The three lowest ³D levels of Li⁺, with the nucleus screened at κ = 0.004

Two electrons move in continuous space around a fixed nucleus of charge 3. In atomic units,
H = p₁²/2 + p₂²/2 − 3exp(−0.004r₁)/r₁ − 3exp(−0.004r₂)/r₂ + 1/r₁₂.
The ³D sector has L = 2, even parity and antisymmetry in the positions of 1 and 2. Its continuum starts at E∞, the screened 1s energy of Li²⁺. Enclose its lowest levels E₁ ≤ E₂ ≤ E₃, relative to the binding energies Bₖ = E∞ − Eₖ, taking the bound on E₄ from a homotopy.

Bounds and the final ranges are rounded outwards (lower ends down, upper ends up), but Ritz values along the path to the nearest. Gaps, shortfalls and margins come from the printed numbers, unless stated otherwise.

The start. Dropping 1/r₁₂ leaves H(0), two electrons in −3exp(−0.004r)/r. Counting nodes in interval arithmetic gives −4.488011990 ≤ E∞ ≤ −4.488011989. Every other orbital lies above −1.2, and twice that exceeds E∞, so below E∞ one electron stays in 1s. Screening raises a level by between 0 and 0.012:
orbital | Coulomb | screened ≥ | Coulomb + 0.012
3d | −0.500000 | −0.488085 | −0.488000
4d | −0.281250 | −0.269418 | −0.269250
5d | −0.180000 | −0.168273 | −0.168000
6d | −0.125000 | −0.113402 | −0.113000
7d | −0.091837 | −0.080383 | −0.079837
8d | −0.070313 | −0.059026 | −0.058313
9d | −0.055556 | −0.044455 | −0.043556
10d | −0.045000 | −0.034104 | −0.033000
11d | −0.037190 | −0.026512 | −0.025190
12d | −0.031250 | −0.020803 | −0.019250
13d | −0.026627 | −0.016431 | −0.014627
Adding E∞, the lowest ³D levels of H(0) are at least −4.97610 (1s3d), −4.75743 (1s4d), −4.65629 (1s5d), −4.60142 (1s6d), −4.56840 (1s7d), −4.54704 (1s8d), −4.53247 (1s9d), −4.52212 (1s10d), −4.51453 (1s11d), −4.50882 (1s12d) and −4.50445 (1s13d).

The homotopy. H(t) = H(0) + t/r₁₂ increases with t, so a lower bound on a level holds for all later t. Each step picks a t at which level j is still under the known bound ρ on level j + 1, and bounds level j by Temple's inequality, Eⱼ ≥ ⟨H⟩ − σ²/(ρ − ⟨H⟩), for a function of 183 terms with variance σ². It starts from H(0)'s level 11, and rounds each bound down:
t | known | ⟨H(t)⟩ | σ² | new
0.215 | E₁₁ ≥ −4.50445 | −4.504608 | 1.28e-8 | E₁₀ ≥ −4.50469
0.425 | E₁₀ ≥ −4.50469 | −4.504939 | 4.75e-8 | E₉ ≥ −4.50513
0.63 | E₉ ≥ −4.50513 | −4.505480 | 9.88e-8 | E₈ ≥ −4.50577
0.835 | E₈ ≥ −4.50577 | −4.506183 | 1.63e-7 | E₇ ≥ −4.50658
1 | E₇ ≥ −4.50658 | −4.508332 | 2.38e-7 | E₆ ≥ −4.50847
1 | E₆ ≥ −4.50847 | −4.517336 | 3.22e-6 | E₅ ≥ −4.5177
1 | E₅ ≥ −4.5177 | −4.529043 | 3.61e-5 | E₄ ≥ −4.53223
So the index falls from 11 to 4, and that level's Ritz value at t = 1 is −4.53221.

The lowest Ritz values along the path, in the homotopy's space of 183 terms:
t | E₁ | E₂ | E₃ | E₄ | E₅
0 | −4.97610 | −4.75743 | −4.65628 | −4.60141 | −4.56839
0.25 | −4.89644 | −4.71263 | −4.62762 | −4.58151 | −4.55380
0.5 | −4.82363 | −4.67168 | −4.60142 | −4.56334 | −4.54047
0.75 | −4.75770 | −4.63460 | −4.57771 | −4.54691 | −4.52842
1 | −4.69866 | −4.60141 | −4.55650 | −4.53221 | −4.51767

Temple and Lehmann. Take the bound on E₄ as ρ = −4.53223. No level lies between E₃ and ρ, so (H − E₃)(H + 4.53223) ≥ 0. Any ψ with ⟨H⟩ < −4.53223 and variance σ² then gives E₃ ≥ ⟨H⟩ − σ²/(−4.53223 − ⟨H⟩). Temple's bound uses the third Rayleigh–Ritz function, and Lehmann's the function that maximizes the right-hand side, among
ψ = [w₂²P(Ω) + w₁w₂P(Ω − 2) + w₁²P(Ω − 4)] exp(−3r₁ − 0.31r₂) + [w₂²P(Ω − 2) + w₁w₂P(Ω − 3)] exp(−3r₁ − 3r₂) − (1 ↔ 2),
where wⱼ = xⱼ + iyⱼ, and each P(n) is any polynomial of degree n in r₁, r₂, r₁₂ (absent for n < 0). The table gives the Ritz upper bound, that function's variance, the two lower bounds, and the gap from Lehmann to Ritz.
Ω | terms | Ritz | σ² | Temple | Lehmann | gap/B₃ | seconds
1 | 4 | −0.115 | 6.78 | – | – | – | 0.05
2 | 12 | −4.5493 | 3.33e-4 | −4.569 | −4.5588 | 0.14 | 0.2
3 | 28 | −4.5546 | 4.73e-4 | −4.576 | −4.5569 | 0.034 | 0.3
4 | 57 | −4.55623 | 2.41e-4 | −4.567 | −4.55680 | 0.0083 | 0.8
5 | 103 | −4.55647 | 4.89e-5 | −4.5585 | −4.55659 | 0.0018 | 2
6 | 171 | −4.556496 | 7.57e-6 | −4.55681 | −4.556531 | 5.1e-4 | 5
Up to Ω = 1 the Ritz value exceeds −4.53223, so no lower bound is given. Interval arithmetic certifies −4.556531 ≤ E₃ ≤ −4.556496, and the upper bound gives the scale B₃ ≈ 0.06848.

A certificate of 10 terms:
ψ = (1 − 0.586r₂ − 0.00323r₁₂ + 0.0862r₂² + 0.000616r₂r₁₂ − 0.00343r₂³ − 0.000026r₂²r₁₂ − 0.00000000908r₁r₂r₁₂) w₂² exp(−3r₁ − 0.31r₂) + (−2.47r₂ + 0.466r₁₂) w₂² exp(−3r₁ − 3r₂) − (1 ↔ 2)
has ⟨H⟩ ≈ −4.541354 and σ² ≈ 1.4147e-4. Subtracting 1.4147e-4/0.009124 gives E₃ ≥ −4.55686, which is 0.0053 B₃ short of the upper bound. Refitting without each term in turn, with unrounded coefficients, multiplies the shortfall by 1.2, 1.8, 1.1, 2.9, 1.1, 5.0, 1.1, 1.0, 1.1, 1.0.

Uncertified moments of three trial functions for E₃, where a cusp is the mean logarithmic slope of ψ at contact:
function | Ritz, Ω = 2 | Lehmann, Ω = 2 | Ritz, Ω = 6
⟨r₁⟩ = ⟨r₂⟩ | 11.88 | 11.87 | 8.884
⟨r₁₂⟩ | 23.26 | 23.25 | 17.28
⟨1/r₁₂⟩ | 0.05108 | 0.04787 | 0.07984
cusp in r₁ (Kato's value: −3) | −3.000 | −3.000 | −3.000

Level 2. The lower bound on E₃, rounded down, now serves as ρ = −4.5566, with
ψ = [w₂²P(Ω) + w₁w₂P(Ω − 2) + w₁²P(Ω − 4)] exp(−3r₁ − 0.65r₂) + [w₂²P(Ω − 2) + w₁w₂P(Ω − 3)] exp(−3r₁ − 3r₂) − (1 ↔ 2).
Ω | terms | Ritz | σ² | Temple | Lehmann | gap/B₂ | seconds
1 | 4 | −4.5778 | 0.00637 | −4.88 | −4.71 | 1.2 | 0.04
2 | 12 | −4.5990 | 0.00124 | −4.629 | −4.613 | 0.12 | 0.1
3 | 28 | −4.6012 | 2.50e-4 | −4.6069 | −4.6030 | 0.016 | 0.3
4 | 57 | −4.6014004 | 2.552e-5 | −4.60198 | −4.60164 | 0.0021 | 0.6
5 | 103 | −4.6014100 | 2.37e-6 | −4.601463 | −4.601432 | 1.9e-4 | 2
6 | 171 | −4.6014105 | 1.37e-7 | −4.6014136 | −4.6014122 | 1.5e-5 | 3
So −4.6014122 ≤ E₂ ≤ −4.6014105, and the upper bound gives the scale B₂ ≈ 0.1134.

A certificate of 9 terms:
ψ = (1 + 0.014r₁₂ − 0.03r₁r₂ + 0.03r₁r₁₂ − 0.001r₁₂² − 0.0048r₂³ + 0.0022r₁r₂² − 0.0022r₁r₁₂²) w₂² exp(−3r₁ − 0.65r₂) + (0.67r₁₂) w₂² exp(−3r₁ − 3r₂) − (1 ↔ 2)
has ⟨H⟩ ≈ −4.60088 and σ² ≈ 1.77e-4. Subtracting 1.77e-4/0.04428 gives E₂ ≥ −4.6049, which is 0.031 B₂ short of the upper bound. Refitted without each term in turn, the shortfall grows by factors of 17, 1.2, 1.4, 1.4, 1.1, 29, 1.3, 1.3, 1.5.

Where the slack in E₂ is. By quadrature, each range of the larger distance holds these shares of the Ritz function's probability and variance:
max(r₁, r₂) | probability at Ω = 5 | σ² at Ω = 2 | σ² at Ω = 5
below 0.2 | < 0.1% | 0.2% | 1.2%
0.2 to 1 | < 0.1% | 42.9% | 44.6%
1 to 10 | 39.8% | 48.9% | 45.3%
10 to 30 | 60.2% | 8.0% | 8.9%
above 30 | < 0.1% | < 0.1% | < 0.1%

Level 1. The lower bound on E₂, rounded down, now serves as ρ = −4.6015, with
ψ = [w₂²P(Ω) + w₁w₂P(Ω − 2) + w₁²P(Ω − 4)] exp(−3r₁ − 1.1r₂) + [w₂²P(Ω − 2) + w₁w₂P(Ω − 3)] exp(−3r₁ − 3r₂) − (1 ↔ 2).
Ω | terms | Ritz | σ² | Temple | Lehmann | gap/B₁ | seconds
0 | 1 | −4.606 | 0.0482 | −16 | −16 | 54 | 0.04
1 | 4 | −4.681 | 0.0104 | −4.82 | −4.751 | 0.33 | 0.06
2 | 12 | −4.6960 | 0.00325 | −4.731 | −4.7018 | 0.028 | 0.2
3 | 28 | −4.69836 | 6.11e-4 | −4.7047 | −4.69893 | 0.0027 | 0.5
4 | 57 | −4.698638 | 7.77e-5 | −4.69944 | −4.698687 | 2.3e-4 | 1
5 | 103 | −4.6986619 | 7.03e-6 | −4.698735 | −4.6986659 | 1.9e-5 | 3
6 | 171 | −4.69866354 | 5.25e-7 | −4.6986690 | −4.69866387 | 1.6e-6 | 6
At Ω = 2, by the unrounded values, Lehmann gives up about 0.0024 in ⟨H⟩ to cut σ² from 0.00325 to 7.44e-4. So −4.69866387 ≤ E₁ ≤ −4.69866354, and the upper bound gives the scale B₁ ≈ 0.2107.

A certificate of 8 terms:
ψ = (r₂ + 0.039r₁₂ − 0.18r₂² − 0.056r₁r₂ + 0.055r₁r₁₂ + 0.046r₂³) w₂² exp(−3r₁ − 1.1r₂) + (0.77 + 0.91r₂) w₂² exp(−3r₁ − 3r₂) − (1 ↔ 2)
has ⟨H⟩ ≈ −4.69784 and σ² ≈ 2.25e-4. Subtracting 2.25e-4/0.09634 gives E₁ ≥ −4.7002, which is 0.0073 B₁ short of the upper bound. Refitted without each term in turn, the shortfall grows by factors of 25, 2.5, 3.4, 2.4, 2.4, 8.0, 2.7, 1.5.

What mattered for E₁. With the space at Ω = 5 restricted in one way at a time, the unrounded bounds lie this far from the unrounded Ritz value at Ω = 6, in units of B₁:
restriction | terms | Ritz above | Lehmann below
full space | 103 | 7.7e-6 | 1.1e-5
without exp(−3r₁ − 3r₂) | 80 | 5.1e-5 | 8.1e-5
no r₁₂ in P | 46 | 5.0e-4 | 0.020
even powers of r₁₂ in P | 65 | 3.1e-5 | 0.0037
P linear in r₁₂ | 75 | 1.2e-5 | 5.1e-4
P quadratic in r₁₂ | 91 | 7.8e-6 | 3.4e-5
only the factor w₂² | 76 | 1.3e-5 | 3.3e-4

What the starting level buys:
start at t = 0 | steps in t | E₄ ≥ | margin over E₃'s upper bound, in B₃
E₄ ≥ −4.60142 | none | −4.60142 | too low
E₅ ≥ −4.5684 | 0.42 | −4.56951 | too low
E₆ ≥ −4.54704 | 0.365, 0.725 | −4.54933 | 0.10
E₇ ≥ −4.53247 | 0.325, 0.64, 0.95 | −4.53571 | 0.30
E₈ ≥ −4.52212 | 0.29, 0.57, 0.85, 1 | −4.53229 | 0.35
E₉ ≥ −4.51453 | 0.26, 0.515, 0.765, 1, 1 | −4.53225 | 0.35
E₁₀ ≥ −4.50882 | 0.24, 0.465, 0.69, 0.915, 1, 1 | −4.53224 | 0.35
E₁₁ ≥ −4.50445 | 0.215, 0.425, 0.63, 0.835, 1, 1, 1 | −4.53223 | 0.35

What follows. One unit of energy is about 27.211 eV, and the approximate values come from the lower ends. The last 2 columns show how far each lower bound falls short of the best upper one, divided by that level's scale.
k | Bₖ | ≈ Bₖ in eV | H(0) | Lehmann
1 | 0.21065155 to 0.21065189 | 5.73 | 1.3 | 1.6e-6
2 | 0.1133985 to 0.1134003 | 3.09 | 1.4 | 1.5e-5
3 | 0.068484 to 0.068520 | 1.86 | 1.5 | 5.1e-4
The fourth ³D level is bound by at most 0.045.